Is there a bond in the 10mφ state of CH⁶⁺?

An electron in ℝ³ has H = −½Δ − 6/r_A − 1/r_B in atomic units, with A and B fixed R apart. In ξ = (r_A+r_B)/R and η = (r_B−r_A)/R, the level that becomes 10m in the united atom, 10mφ, has axial angular momentum m = 3, no node in ξ and 6 nodes in η. With its energy E(R), does W = E + 6/R have a well, or dip under its limit at infinite R?

Bounds are rounded outwards (lower ones down, upper ones up), with distances after "good to" rounded up. The percentage and the limit on t come from the printed numbers, and are rounded down.

The levels 4fφ, 5gφ, … differ only in η nodes and never cross. At large R the first 6 go to A's n = 4 to 9, so 10mφ ends at −9/50 on A, with n = 10 and parabolic numbers n₁ = 0, n₂ = 6. There W ≈ −9/50 + 5/R − 15/R² − 325/(2R³) (uncertified), which repels at long range through the charges 1 and 5 of the fragments.

With E = −2p²/R², 2r_Ar_B(H−E) is the sum of X = −∂(ξ²−1)∂ + 9/(ξ²−1) + p²(ξ²−1) − 7Rξ on ξ > 1 and Y = −∂(1−η²)∂ + 9/(1−η²) + p²(1−η²) − 5Rη on |η| < 1. X's lowest eigenvalue α and Y's seventh β grow with p and cancel at the level, so 10mφ lies above a trial energy exactly when α + β > 0 there. On Laguerre and Legendre series, X and Y are diagonal plus a sum of squares. Dropping the squares beyond a cut gives exact floors under α and β, and zeroing the coefficients beyond it gives ceilings. At R = 21, cuts at N Laguerre and L Legendre terms give:
N | L | W ≥ | W ≤ | above −9/50?
2 | 8 | −0.146 | 0.099 | yes
3 | 10 | −0.076 | 0.055 | yes
3 | 12 | 0.015 | 0.039 | yes
4 | 14 | 0.028 | 0.033 | yes
4 | 16 | 0.032 | 0.033 | yes

By the virial theorem the product RE falls as R grows, with slope −⟨−½Δ⟩. So a floor under E at R keeps W ≥ −9/50 inwards as far as (RE + 6)/(−9/50). From R = 150:
E(150) ≥ −0.188, so RW ≥ 150×(−0.188) + 6 = −22.2, good to 124.
E(124) ≥ −0.19, so RW ≥ 124×(−0.19) + 6 = −17.56, good to 98.
E(98) ≥ −0.192, so RW ≥ 98×(−0.192) + 6 = −12.816, good to 72.
E(72) ≥ −0.198, so RW ≥ 72×(−0.198) + 6 = −8.256, good to 46.
E(46) ≥ −0.211, so RW ≥ 46×(−0.211) + 6 = −3.706, good to 21.
E(21) ≥ −0.254, so RW ≥ 21×(−0.254) + 6 = 0.666, which isn't negative.
These 6 steps (70 ms) prove W ≥ −9/50 for all R ≤ 150. They exclude neither a well above −9/50 nor one beyond 150. The 5/R alone would allow steps of 5/(9/50) ≈ 27.8; the first is 26, and the shortest but the last 25.

At R = 21, E ≤ −0.2532 lies at least 0.0732 under −9/50, which is at least 25.6% of the repulsion 6/21. Multiplying both charges by t and dividing R by t multiplies E by t² and the repulsion by t³, so 10mφ would dip under its limit for t < 0.256.